How much charge puts NaH¹¹⁺'s 1sσ level at −78.125?

An electron in ℝ³ has H = −½Δ − λ(11/r_A + 1/r_B) in atomic units, with A and B fixed 0.12 apart. 1sσ is the lowest level with axial angular momentum 0. We enclose the coupling λ at which its energy is −78.125.

Bounds are rounded outwards (lower ones down, upper ones up), and the denominator ⟨P·WP⟩ is rounded down. Gaps come from the printed bounds.

Put ξ = (r_A+r_B)/0.12, η = (r_B−r_A)/0.12 and ψ = e^(−0.75ξ)P(ξ,η). Times 2r_Ar_B, the equation becomes LP = λWP, with W = 1.44ξ + 1.2η ≥ 0.24 and
LP = −(ξ²−1)(P_ξξ − 1.5P_ξ) − 2ξ(P_ξ − 0.75P) − (1−η²)(P_ηη − 0.5625P) + 2ηP_η.
L is symmetric for the weight e^(−1.5ξ), under which ξ and η are independent, with ⟨ξ⟩ = 5/3, ⟨ξ²⟩ = 29/9, ⟨η²⟩ = 1/3, ⟨η⁴⟩ = 1/5, ⟨η⁶⟩ = 1/7, ⟨η⁸⟩ = 1/9 and ⟨η¹⁰⟩ = 1/11.

λ is the lowest eigenvalue of this problem, and Temple's bound needs a floor ρ under the second. The values of 1/λ are the eigenvalues of the attraction relative to −½Δ + 78.125. For one charge Z they are (2/25)Z times 1 (once), 1/2, 1/3, …, from hydrogen's levels at m = 0. By Weyl's inequality, the sum's second is at most A's second plus B's first. So 1/λ₂ ≤ (22/25)(1/2) + (2/25)(1), and ρ = 25/13 will do. Adding the two top ones already gives λ ≥ 25/24.

L acts as
L(1) = 0.5625 + 1.5ξ − 0.5625η²,
L(η) = 2.5625η + 1.5ξη − 0.5625η³,
L(η²) = −2 + 6.5625η² + 1.5ξη² − 0.5625η⁴,
L(η³) = −6η + 12.5625η³ + 1.5ξη³ − 0.5625η⁵,
so P = 17 + 11η + 4η² + η³ has LP = 1.5625 + 25.5ξ + 22.1875η + 16.5ξη + 16.6875η² + 6ξη² + 6.375η³ + 1.5ξη³ − 2.25η⁴ − 0.5625η⁵ and WP = 24.48ξ + 20.4η + 15.84ξη + 13.2η² + 5.76ξη² + 4.8η³ + 1.44ξη³ + 1.2η⁴.
Then ⟨P·LP⟩/⟨P·WP⟩ ≈ 1183.427/1098.034, the mean, is between 1.07776 and 1.07777, so λ ≤ 1.07777. The residual f = LP − 1.08WP is
1.5625 − 0.9384ξ + 0.1555η − 0.6072ξη + 2.4315η² − 0.2208ξη² + 1.191η³ − 0.0552ξη³ − 3.546η⁴ − 0.5625η⁵.
Averaged over η, f² is about 3.014 − 3.614ξ + 1.165ξ², and its exact coefficients give ⟨f²⟩ ≤ 0.746. The variance is at most ⟨f²/W⟩/⟨P·WP⟩, and W ≥ 0.24 puts that under 0.746/(0.24×1098.034) ≤ 0.00284. Temple's bound, mean − variance/(ρ − mean), is λ ≥ 1.07776 − 0.00284/(25/13 − 1.07777) ≥ 1.0744.

Goerisch's device recovers what W ≥ 0.24 wastes: for any polynomial w, ⟨f²/W⟩ ≤ 2⟨fw⟩ − ⟨Ww²⟩ + ⟨(f−Ww)²⟩/0.24. From 3.11 at w = 0, the best w of degrees (0,1) in ξ and η gives 2.39 (λ ≥ 1.07518), (1,2) gives 0.904 (λ ≥ 1.07678), (1,4) gives 0.633 (λ ≥ 1.07707), (2,6) gives 0.376 (λ ≥ 1.07735) and (4,8) gives 0.290 (λ ≥ 1.07744).

At w = 0, dropping any term but the 17 from 17 + 11η + 4η² + η³ leaves only λ ≤ 1.19 without 11η, [0.77, 1.09] without 4η² and [1.057, 1.079] without η³.

Lehmann's method maximizes Temple's bound over all P of given degrees in ξ and η, still with ρ = 25/13. The small w has the same degrees as P, and the large w, which the gap refers to, one more in ξ and two more in η. Each row raises whichever degree turns out to help more.
degrees | λ ≥ (small w) | λ ≥ (large w) | λ ≤ | gap/λ | time
(0,0) | none | 0.857 | 1.198 | 32% | 2 ms
(0,1) | 0.933 | 1.056 | 1.087 | 2.9% | 3 ms
(0,2) | 1.0670 | 1.0756 | 1.0780 | 0.22% | 4 ms
(0,3) | 1.07571 | 1.07729 | 1.07774 | 0.042% | 6 ms
(1,3) | 1.07728 | 1.07754 | 1.07766 | 0.011% | 20 ms
(2,3) | 1.077468 | 1.077594 | 1.077649 | 0.0051% | 40 ms
(2,4) | 1.077599 | 1.077630 | 1.077645 | 0.0014% | 70 ms
(3,4) | 1.0776325 | 1.0776404 | 1.0776445 | 0.00038% | 0.1 s
(4,4) | 1.0776399 | 1.0776429 | 1.0776444 | 0.00014% | 0.2 s

By scaling, charges 11 and 1 at the distance 0.12λ have the energy (−78.125)/λ². By the virial theorem, distance times energy falls as they part, so NaH¹¹⁺ at 0.12 has 1sσ above (−78.125)/1.077642 ≥ −72.50.